The best order of 4 unequal ions in a linear harmonic trap

4 classical particles move on the x axis: 1 of kind A (charge q = 1, trap energy 0.5x²), 2 of kind B (charge q = 4, trap energy 2x²) and 1 of kind C (charge q = 6, trap energy 3x²). A pair at distance r adds qq′/r. Find the order in the ground state, and enclose its energy E₀.

Bounds, including the cost of other orders, are rounded outwards (lower ones down, upper ones up), and the closest rival's energy down and its slack up. Percentages come from the printed bounds.

Clusters first. Write each trap energy as kx²/2. The k total 15, so Lagrange's identity bounds the trap energy below by Σ_pairs kk′r²/30, and each pair can be minimized alone.
pair | number | energy | best r | minimum
AB | 2 | (2/15)r² + 4/r | 2.466 | 2.4329
AC | 1 | (1/5)r² + 6/r | 2.466 | 3.6493
BB | 1 | (8/15)r² + 16/r | 2.466 | 9.7315
BC | 2 | (4/5)r² + 24/r | 2.466 | 14.5973
So E₀ ≥ 47.44. The sum of a triple's three such pair energies has the minimum (certified as below) ABB 15.638 (×1), ACB 21.851 (×2), BCB 42.913 (×1). Each pair lies in 2 triples, and dividing the total by 2 gives E₀ ≥ 51.12.

In a fixed order each pair energy is convex in x′ − x, so it lies above its tangent at trial positions, a constant force qq′/r². The particles then decouple. With G the net force on one from the others, minimizing kx²/2 − Gx gives E ≥ E_trial − Σ (kx − G)²/(2k) for that whole order. Take ABCB at −3, −1.6, 0.2, 2.1. For each later particle, a row gives the distance, the pair energy and the force on that particle.
A₁ | 1.4, 2.8571, 2.041 | 3.2, 1.875, 0.586 | 5.1, 0.7843, 0.154
B₂ | 1.8, 13.3333, 7.407 | 3.7, 4.3243, 1.169
C₃ | 1.9, 12.6316, 6.648
particle | G | kx | slack
A₁ | −2.781 | −3 | 0.024
B₂ | −6.535 | −6.4 | 0.0023
C₃ | 1.345 | 1.2 | 0.0018
B₄ | 7.971 | 8.4 | 0.023
The rows' pair energies sum to 5.5164 + 17.6576 + 12.6316, and the trap adds 18.5600. The minimum for ABCB is therefore in [54.314, 54.366].

trial for ABCB | lower | upper | gap/E₀
equal spacing 1.7 from −3.15, matched to the equilibrium | 52.8 | 54.9 | 3.9%
equilibrium rounded to 0.1 | 54.314 | 54.366 | 0.096%
equilibrium rounded to 0.01 | 54.35195 | 54.35227 | 0.00059%
equilibrium rounded to 0.001 | 54.352139 | 54.352171 | 5.9×10⁻⁵%
Measured from the final upper bound, the cluster bounds leave 13% and 5.9%.

The closest rival, ACBB, taken at −2.9, −1.3, 0.5, 2.1, has the unbalanced forces 0.05, 0.66, −0.497, 0.086, so it can't go below its energy less its slack, 54.713 − 0.070 = 54.643. Certifying all 6 orders (up to reflection) at their equilibria, in interval arithmetic, took under 0.01 s.
rank | order | spacings | E, at least
1 | ABCB | 1.35, 1.80, 1.87 | 54.352165
2 | ACBB | 1.60, 1.76, 1.61 | 54.697
3 | BACB | 1.11, 1.24, 1.86 | 55.040
4 | ABBC | 1.34, 1.55, 1.78 | 55.068
5 | BABC | 1.07, 1.03, 1.76 | 55.84
6 | BBAC | 1.59, 1.02, 1.24 | 55.85
The first equilibrium's energy is at most 54.352166. So 54.352165 ≤ E₀ ≤ 54.352166, and the ground state is ABCB. Any inequivalent order costs at least 0.34 more, about 0.63% of E₀.